Ground-state bootstrap of a double well coupled to a harmonic mode

On the whole of ℝ², with ħ = 1, H = ½(p_x² + p_y²) + V and
  V = 0.5(x² − 2)² − 0.1x + 0.25(y − x²)².
Bound the ground energy E₀ on both sides.

Bounds, including derived ones, are rounded outwards (lower ones down, upper ones up). Widths, growth factors and percentages come from the printed numbers, and keep two significant digits.

Expanded, V = 0.75x⁴ − 0.5x²y − 2x² + 0.25y² − 0.1x + 2. The partial derivatives of V are
  V_x = 3x³ − xy − 4x − 0.1
  V_y = −0.5x² + 0.5y
Stationarity, ⟨[H, O]⟩ = 0, gives
  O = xp_x: ⟨p_x²⟩ = 3⟨x⁴⟩ − ⟨x²y⟩ − 4⟨x²⟩ − 0.1⟨x⟩
  O = yp_y: ⟨p_y²⟩ = −0.5⟨x²y⟩ + 0.5⟨y²⟩
  O = p_x: 3⟨x³⟩ − ⟨xy⟩ − 4⟨x⟩ − 0.1 = 0
  O = p_y: −0.5⟨x²⟩ + 0.5⟨y⟩ = 0
So E₀ = ⟨ε⟩, with ε = 2.25x⁴ − 1.25x²y − 4x² + 0.5y² − 0.15x + 2.

Every state has ⟨O†O⟩ ≥ 0, and the ground state also has ⟨O†[H, O]⟩ ≥ 0, as O cannot lower its energy. For O = ∂_x + W, with a polynomial W, these are ⟨P⟩ ≥ 0 and ⟨N⟩ ≥ 0, where
  P = xV_x + W² − W_x, N = ½V_xx − 2WV_x + 0.5|∇W|², and likewise in the other variables.

From below:
  O = ∂_x − 0.2 + 0.2x + 0.1x²: P₁ = 3.01x⁴ + 0.04x³ − x²y − 4x² − 0.38x − 0.16
  O = ∂_y + 0.7y − 0.7x²: P₂ = 0.49x⁴ − 1.48x²y + 0.99y² − 0.7
  ε − 0.5P₁ − 0.5P₂ = 0.5x⁴ − 0.02x³ − 0.01x²y − 2x² + 0.005y² + 0.04x + 2.43
This equals 0.35 + vᵀGv, where the positive pivots of G's Gaussian elimination show that it is a sum of squares:
  v = (y, x², x, 1), G = [0.005, −0.005, 0, 0; −0.005, 0.5, −0.01, −1.003; 0, −0.01, 0.006, 0.02; 0, −1.003, 0.02, 2.08], pivots ≈ 0.0050, 0.50, 0.0058, 0.048
Hence E₀ ≥ 0.35.

From above:
  O = ∂_x + 1.6x: N₃ = −9.6x⁴ + 3.2x²y + 17.3x² + 0.32x − 0.5y − 0.72
  O = ∂_y + 0.7y: N₄ = 0.7x²y − 0.7y² + 0.495
  −ε − 0.24N₃ − 0.72N₄ + 0.01V_x − 0.26V_y = 0.054x⁴ + 0.03x³ − 0.022x²y − 0.022x² − 0.01xy + 0.004y² + 0.0332x − 0.01y − 2.1846
This equals −2.27 + vᵀGv:
  v = (y, x², x, 1), G = [0.004, −0.011, −0.005, −0.005; −0.011, 0.054, 0.015, −0.02; −0.005, 0.015, 0.018, 0.0166; −0.005, −0.02, 0.0166, 0.0854], pivots ≈ 0.0040, 0.024, 0.012, 0.019
Hence E₀ ≤ 2.27.

Give weight 1 to x and weight 2 to y and each momentum. Both conditions, for all O up to a total weight, and stationarity, for products of two such O, form a semidefinite program in the moments. Its least and greatest ⟨H⟩ bound E₀, and its duals are checked exactly. The width between the bounds is relative to the zero-point energy, E₀ − min V ≈ 1.80.

constraints | free moments | lower | upper | width | seconds
⟨V⟩ with position moments only | 8 | −0.1421 | none | — | 0.01
weight 2, without ⟨O†[H, O]⟩ ≥ 0 | 6 | 0.41 | none | — | 0.01
weight 2 (6 operators) | 7 | 0.41 | 2.15 | 0.97 | 0.03
weight 3 (10 operators) | 15 | 1.53 | 2.08 | 0.31 | 0.04
weight 4 (20 operators) | 24 | 1.6564 | 1.78 | 0.069 | 0.1
weight 5 (30 operators) | 42 | 1.658584 | 1.6608 | 0.0012 | 0.4
weight 6 (50 operators) | 55 | 1.6586698 | 1.65867169 | 1.1×10⁻⁶ | 2
weight 7 (70 operators) | 87 | 1.65867105 | 1.65867109 | 2.2×10⁻⁸ | 8

Trial states give E₀ ≤ 1.722 (Hartree product) and E₀ ≤ 1.65867108 (44 oscillator states a variable). The bootstrap's upper bound passes the first at weight 5.

With constraints left out at weight 5, each bound's distance from the opposite end of the best interval, [1.65867105, 1.65867108], grows by the factor in brackets:

restriction | lower | upper
momenta appear in no product | 1.41 (×2900) | 2.13 (×220)
no product of two momenta | 1.6556 (×35) | 1.86 (×95)
⟨O†[H, O]⟩ ≥ 0 only to weight 4, stationarity kept | 1.6564 (×26) | 1.78 (×57)
⟨O†O⟩ only to weight 4 | 1.65841 (×3.0) | 1.686 (×13)
no O of weight 5 acts on x | 1.6564 (×26) | 1.78 (×57)

The same constraints bound other means. The further columns are uncertified.

mean of | certified at weight 5 | a loose optimum at weight 2, without ⟨O†[H, O]⟩ ≥ 0 | Hartree product state
x | [0.727, 0.738] | 0.011 | 0.71
y | [1.3278, 1.3319] | 2.03 | 1.29
x² | [1.3278, 1.3319] | 2.03 | 1.29
y² | [2.663, 2.674] | 4.83 | 2.38
xy | [1.145, 1.161] | 0.055 | 0.92
x⁴ | [2.803, 2.815] | 4.12 | 2.63
p_x² | [0.9781, 0.9861] | 0.12 | 0.95

The covariance of x and y is in [0.162, 0.196], so they are correlated. The variance of y is at least 0.889, so the dipole sum rule makes its polarizability at least 4 × 0.889² ≥ 3.161. A Gaussian with variances 0.18 and 0.71, centred at (1.2, 1.5), gives E₀ ≤ 1.831, above the best upper bound by 9.6% of the zero-point energy.